Two proposed lower bounds for 6 spin-polarized electrons in a 3D trap

In the 3D continuum and in oscillator units, 6 spin-polarized electrons have H = Σ (pᵢ² + rᵢ²)/2 + Σ 3/rᵢⱼ, with 15 pairs. E is the lowest energy.
Test these claims.
(a) Use 1/r ≥ 3/(2·3.1) − r²/(2·3.1³). Each electron's 5 partners reduce its spring constant by 15/3.1³, and the terms rᵢ·rⱼ average to zero, so E ≥ 16·√(1 − 15/3.1³) + 67.5/3.1.
(b) Add a neutralizing ball of radius 3.1. The field's energy is positive, so Σ 1/rᵢⱼ ≥ 0.9·6²/3.1 − Σ rᵢⱼ²/(2·3.1³), and E ≥ 3/2 + (29/2)·√(1 − 18/3.1³) + 97.2/3.1.

Final and intermediate bounds are rounded outwards (lower ones down, upper ones up) unless marked otherwise, with their coefficients rounded in the safe direction. The gap comes from the printed bounds.

1. A determinant. Fill the unit oscillator's orbitals, labelled by Cartesian quanta: (0,0,0) (1,0,0) (0,1,0) (0,0,1) (1,1,0) (1,0,1) for all spins parallel. The pair distribution follows from the form factors ⟨a|e^(ik·r)|b⟩, quoted without e^(−x/2), where x = k²/2. Each mode contributes the Laguerre polynomial Lₙ(y) on the diagonal, and the squared modulus (m!/n!)y^(n−m)[Lₘ^(n−m)(y)]² between m < n quanta, with y half the square of that component of k.
Averaged over directions, the square of the diagonal form factors' sum is 36 − 28x + 107x²/15 − 68x³/105 + 8x⁴/315.
Exchange removes the sum of all squared moduli, 6 + 5x²/3 + 8x⁴/315.
Halving the rest, Σ⟨e^(ik·rᵢⱼ)⟩ = (15 − 14x + 41x²/15 − 34x³/105)e^(−x). By Fourier transformation, xʲe^(−x) adds to ⟨rˢ⟩ the Gaussian's value times (−s/2)(1 − s/2)…(j − 1 − s/2).
In Σ⟨1/rᵢⱼ⟩ the powers of x count as 1, 1/2, 3/4, 15/8 times √(2/π), which gives (15 − 7 + 2.05 − 17/28)·√(2/π) ≤ 7.5344.
No particle can lose a quantum, so the centre of mass is in its ground state, and the relative motion has the oscillator energy 7 + 15/2 = 29/2, half of it kinetic.

2. The upper bound. Stretching only the relative coordinates by t gives ⟨H⟩ ≤ 3/2 + 29/(4t²) + 29t²/4 + 22.604/t. At t = 1.32, E ≤ 35.42.

3. A bound that holds. 1/r is convex in r², so 1/r ≥ 3/(2d) − r²/(2d³) for any d > 0, which leaves a solvable oscillator. The sum of rᵢⱼ² is the particle number times the sum of squared distances from the centre of mass, so only the relative modes soften, to a frequency Ω. Here Ω² = 1 − 18/d³ and the constant is 67.5/d. Filling shells, the relative modes give at least (29/2)Ω. At and near the optimized d:
d = 2.8: Ω = √(1 − 18/2.8³) ≥ 0.4242 and E ≥ 3/2 + (29/2)·0.4242 + 67.5/2.8 ≥ 31.75
d = 3.1: Ω = √(1 − 18/3.1³) ≥ 0.6291 and E ≥ 3/2 + (29/2)·0.6291 + 67.5/3.1 ≥ 32.39
d = 3.8: Ω = √(1 − 18/3.8³) ≥ 0.8197 and E ≥ 3/2 + (29/2)·0.8197 + 67.5/3.8 ≥ 31.14

4. The claims.
(a) comes to about 33.05, which the bounds here don't decide. The argument fails. Σ rᵢ·rⱼ over pairs can be as low as −Σ rᵢ²/2, which replaces 5 by 6 for the relative modes.
(b) comes to 41.97 (rounded down), and is false: the trial state lies at least 6.55 below it. The field's energy includes each electron's own, which has to be made finite by smearing and then subtracted. With balls, that takes off at least 0.9·6^(4/3)/3.1.

Result: 32.39 ≤ E ≤ 35.42. The gap is 15.6% of the trial energy's rise above the free level, 35.42 − 16 = 19.42.